Concavity between exact solutions for a sextic potential in three dimensions

(a) A particle in three dimensions has H = −∇² + V with V = r⁶ + r⁴ − 23r²/4 (ħ²/2m = 1). E₀ is its lowest energy. Enclose E₀ using nearby potentials whose lowest states are known in closed form.
(b) As in (a), with V = 9r⁶/4 + 3r⁴/2 − 35r²/4.
(c) As in (a), with V = 4r⁶ + 2r⁴ − 47r²/4.

Bounds, including those on roots, are rounded outwards (lower ones down, upper ones up). Gaps and percentages come from the rounded numbers as printed.

(a) The ground state has no node, so work among radial states. Here ∇²ψ = ψ″ + 2ψ′/r, with weight r².

Let λ be the coefficient of r² in V, here −23/4. The lowest level E(λ) is a minimum of linear functions, so it is concave. With φ = e^(−r⁴/4 − r²/4),
  Hφ = [(λ + 19/4)r² + 3/2]φ
  H(r²φ) = [(λ + 35/4)r⁴ + 7r²/2 − 6]φ
  H(r⁴φ) = [(λ + 51/4)r⁶ + 11r⁴/2 − 20r²]φ
At λ = −4N − 19/4, H keeps polynomials of degree N in r², times φ. The N + 1 eigenfunctions so found have at most N nodes, so they are the lowest.

N = 0, λ = −19/4: E = 3/2.

N = 1, λ = −35/4: the matrix [[3/2, −6], [−4, 7/2]] has the characteristic polynomial (2E + 5)(2E − 15)/4, with lowest root −5/2.

N = 2, λ = −51/4: the matrix [[3/2, −6, 0], [−8, 7/2, −20], [0, −4, 11/2]] has the characteristic polynomial E³ − 21E²/2 − 381E/4 + 2841/8, with lowest root between −7.7386 and −7.7385.

The chord from N = 0 to 1 lies under the curve, so E₀ ≥ (3/4)(1.5) + (1/4)(−2.5) ≥ 0.5. The chord from N = 2 to 1, continued, lies over it: E₀ ≤ (7/4)(−2.5) − (3/4)(−7.7386) ≤ 1.429.

A trial state does better. Take ψ = (1 + 2r²)φ with φ = e^(−3r²/2), so that ψ′/φ = r − 6r³. Averaging over the normalized φ², ⟨rⁿ⁺²⟩/⟨rⁿ⟩ = (n + 3)/6, so ⟨r²⟩ = 1/2, ⟨r⁴⟩ = 5/12, ⟨r⁶⟩ = 35/72, ⟨r⁸⟩ = 35/48 and ⟨r¹⁰⟩ = 385/288. Then
  norm = ⟨4r⁴ + 4r² + 1⟩ = 5/3 + 2 + 1 = 14/3
  kinetic = ⟨36r⁶ − 12r⁴ + r²⟩ = 35/2 − 5 + 1/2 = 13
  potential = ⟨4r¹⁰ + 8r⁸ − 18r⁶ − 22r⁴ − 23r²/4⟩ = 385/72 + 35/6 − 35/4 − 55/6 − 23/8 = −173/18
and E₀ ≤ (13 − 173/18)/(14/3) = 61/84 < 0.727.

So 0.500 ≤ E₀ ≤ 0.727, a gap of 5.2% of the zero-point energy (4.39). Numerically (uncertified) E₀ ≈ 0.6029. On the same scale the lower bound misses it by 2.3%, and the upper bounds 1.429 and 0.727 by 19% and 2.8%.

(b) Let λ be the coefficient of r² in V, here −35/4. With φ = e^(−3r⁴/8 − r²/4),
  Hφ = [(λ + 29/4)r² + 3/2]φ
  H(r²φ) = [(λ + 53/4)r⁴ + 7r²/2 − 6]φ
  H(r⁴φ) = [(λ + 77/4)r⁶ + 11r⁴/2 − 20r²]φ
At λ = −6N − 29/4, H keeps polynomials of degree N in r², times φ.

N = 0, λ = −29/4: E = 3/2.

N = 1, λ = −53/4: the matrix [[3/2, −6], [−6, 7/2]] has the characteristic polynomial E² − 5E − 123/4, with lowest root 5/2 − √37, between −3.5828 and −3.5827.

N = 2, λ = −77/4: the matrix [[3/2, −6, 0], [−12, 7/2, −20], [0, −6, 11/2]] has the characteristic polynomial E³ − 21E²/2 − 637E/4 + 4377/8, with lowest root between −10.2484 and −10.2483.

The chord from N = 0 to 1 lies under the curve, so E₀ ≥ (3/4)(1.5) + (1/4)(−3.5828) ≥ 0.2293. The chord from N = 2 to 1, continued, lies over it: E₀ ≤ (7/4)(−3.5827) − (3/4)(−10.2484) ≤ 1.4166.

A trial state does better. Take ψ = (1 + 7r²/2)φ with φ = e^(−7r²/4), so that ψ′/φ = 7r/2 − 49r³/4. Averaging over the normalized φ², ⟨rⁿ⁺²⟩/⟨rⁿ⟩ = (n + 3)/7, so ⟨r²⟩ = 3/7, ⟨r⁴⟩ = 15/49, ⟨r⁶⟩ = 15/49, ⟨r⁸⟩ = 135/343 and ⟨r¹⁰⟩ = 1485/2401. Then
  norm = ⟨49r⁴/4 + 7r² + 1⟩ = 15/4 + 3 + 1 = 31/4
  kinetic = ⟨2401r⁶/16 − 343r⁴/4 + 49r²/4⟩ = 735/16 − 105/4 + 21/4 = 399/16
  potential = ⟨441r¹⁰/16 + 273r⁸/8 − 1511r⁶/16 − 239r⁴/4 − 35r²/4⟩ = 13365/784 + 5265/392 − 22665/784 − 3585/196 − 15/4 = −8025/392
and E₀ ≤ (399/16 − 8025/392)/(31/4) = 3501/6076 < 0.5763.

So 0.2293 ≤ E₀ ≤ 0.5763, a gap of 6.4% of the zero-point energy (5.39). Numerically (uncertified) E₀ ≈ 0.36250. On the same scale the lower bound misses it by 2.5%, and the upper bounds 1.4166 and 0.5763 by 20% and 4.0%.

(c) Let λ be the coefficient of r² in V, here −47/4. With φ = e^(−r⁴/2 − r²/4),
  Hφ = [(λ + 39/4)r² + 3/2]φ
  H(r²φ) = [(λ + 71/4)r⁴ + 7r²/2 − 6]φ
  H(r⁴φ) = [(λ + 103/4)r⁶ + 11r⁴/2 − 20r²]φ
At λ = −8N − 39/4, H keeps polynomials of degree N in r², times φ.

N = 0, λ = −39/4: E = 3/2.

N = 1, λ = −71/4: the matrix [[3/2, −6], [−8, 7/2]] has the characteristic polynomial (2E + 9)(2E − 19)/4, with lowest root −9/2.

N = 2, λ = −103/4: the matrix [[3/2, −6, 0], [−16, 7/2, −20], [0, −8, 11/2]] has the characteristic polynomial E³ − 21E²/2 − 893E/4 + 5913/8, with lowest root between −12.3725 and −12.3724.

The chord from N = 0 to 1 lies under the curve, so E₀ ≥ (3/4)(1.5) + (1/4)(−4.5) ≥ 0. The chord from N = 2 to 1, continued, lies over it: E₀ ≤ (7/4)(−4.5) − (3/4)(−12.3725) ≤ 1.4044.

A trial state does better. Take ψ = (1 + 4r²)φ with φ = e^(−2r²), so that ψ′/φ = 4r − 16r³. Averaging over the normalized φ², ⟨rⁿ⁺²⟩/⟨rⁿ⟩ = (n + 3)/8, so ⟨r²⟩ = 3/8, ⟨r⁴⟩ = 15/64, ⟨r⁶⟩ = 105/512, ⟨r⁸⟩ = 945/4096 and ⟨r¹⁰⟩ = 10395/32768. Then
  norm = ⟨16r⁴ + 8r² + 1⟩ = 15/4 + 3 + 1 = 31/4
  kinetic = ⟨256r⁶ − 128r⁴ + 16r²⟩ = 105/2 − 30 + 6 = 57/2
  potential = ⟨64r¹⁰ + 64r⁸ − 168r⁶ − 92r⁴ − 47r²/4⟩ = 10395/512 + 945/64 − 2205/64 − 345/16 − 141/32 = −12981/512
and E₀ ≤ (57/2 − 12981/512)/(31/4) = 1611/3968 < 0.4060.

So 0.0000 ≤ E₀ ≤ 0.4060, a gap of 6.5% of the zero-point energy (6.25). Numerically (uncertified) E₀ ≈ 0.15885. On the same scale the lower bound misses it by 2.5%, and the upper bounds 1.4044 and 0.4060 by 20% and 4.0%.